The mixture A₄B₂ in a two-dimensional trap, with Coulomb forces

Four bosons A of mass 1 and two bosons B of mass 2 move in ℝ², each with p²/2m + ½mx² (ħ = ω = 1). A pair at distance r has V = 1/r for AA, V = 1/r for AB and V = 1/r for BB. E is the ground-state energy.

Bounds, including those on the pairs' levels, are rounded outwards (lower ones down, upper ones up). The gap and its percentage come from the printed numbers.

The total mass is 4 + 4 = 8. Post's identity makes H − 1 a sum of pair terms ½wp² + ½kr² + V, with k = mm′/8 and w = (m + m′)²/(8mm′). Bazley's projection certifies their levels.
pair | number | k | w | √(wk) | first order | level ≥
AA | 6 | 1/8 | 1/2 | 0.2500 | 0.2500 + 1.2533 | 0.9618
AB | 8 | 1/4 | 9/16 | 0.3750 | 0.3750 + 1.4472 | 1.2606
BB | 1 | 1/2 | 1/2 | 0.5000 | 0.5000 + 1.7725 | 1.6104
So E ≥ 1 + 6 × 0.9618 + 8 × 1.2606 + 1.6104 = 18.4660.

The internal kinetic energy of A₄ and B₂ can be reshared, since any normalized mix of pᵢ − P/N, pⱼ − P′/N′ and two species' relative momentum is conjugate to r, with P and P′ their total momenta. A share s from N bosons of total mass M gives like pairs w = 4s/M, and n unlike pairs √w = Σ√(s(N − 1)²/Mn) + √((M + M′)²/8MM′n). A gives 0.51 (was 1/2) to AA and 0.49 (was 1/2) to AB; B gives 0.5 (was 1/2) to AB and 0.5 (was 1/2) to BB (0.47 s to optimize).
pair | w, rounded down | √(wk) | first order | level ≥
AA | 0.51 × 1 ≥ 0.51000 | 0.2525 | 0.2525 + 1.2471 | 0.9638
AB | [√(0.49 × 9/32) + √(0.5 × 1/32) + √(1/16)]² ≥ 0.55686 | 0.3731 | 0.3731 + 1.4509 | 1.2591
BB | 0.5 × 1 ≥ 0.50000 | 0.5000 | 0.5000 + 1.7725 | 1.6104
Now E ≥ 1 + 6 × 0.9638 + 8 × 1.2591 + 1.6104 = 18.4660.

From above take exp(−½Σar²), with a = 0.032 for AA, 0.1 for AB and 0.19 for BB. A pair has ⟨r²⟩ = R and ⟨1/r⟩ = √(π/R), where R is its resistance in a network of conductances a. Modes within A have stiffness 4 × 0.032 + 2 × 0.1 = 0.328 and within B have stiffness 4 × 0.1 + 2 × 0.19 = 0.78. Energies are rounded up.
pair | R | (1/2)a(1/m + 1/m′) | (1/2)kR | ⟨V⟩ | all such pairs
AA | 2/0.328 ≈ 6.0976 | 0.0320 | 0.3811 | 0.7178 | 6.7854
AB | (3/4)/0.328 + (1/2)/0.78 + 1/0.8000 ≈ 4.178 | 0.0750 | 0.5223 | 0.8672 | 11.7160
BB | 2/0.78 ≈ 2.5641 | 0.0950 | 0.6411 | 1.1069 | 1.8430
With the centre of mass, E ≤ 21.3444.

So 18.4660 ≤ E ≤ 21.3444. The gap 2.8784 is 23% of the trial state's Σ|⟨V⟩| = 12.4, and resharing gained nothing. Gaussians of the unrounded widths overshoot the reshared levels by totals of 1.0615 for AA, 1.5764 for AB and 0.2351 for BB, leaving 0.0054 for the trial state's extra kinetic energy and rounding.

Scaling every V gives:
V for AB | A's share to AB | Post | reshared | upper
0.2/r | 0.51 | 9.540 | 9.540 | 9.812
4/r | 0.5 | 38.682 | 38.682 | 50.292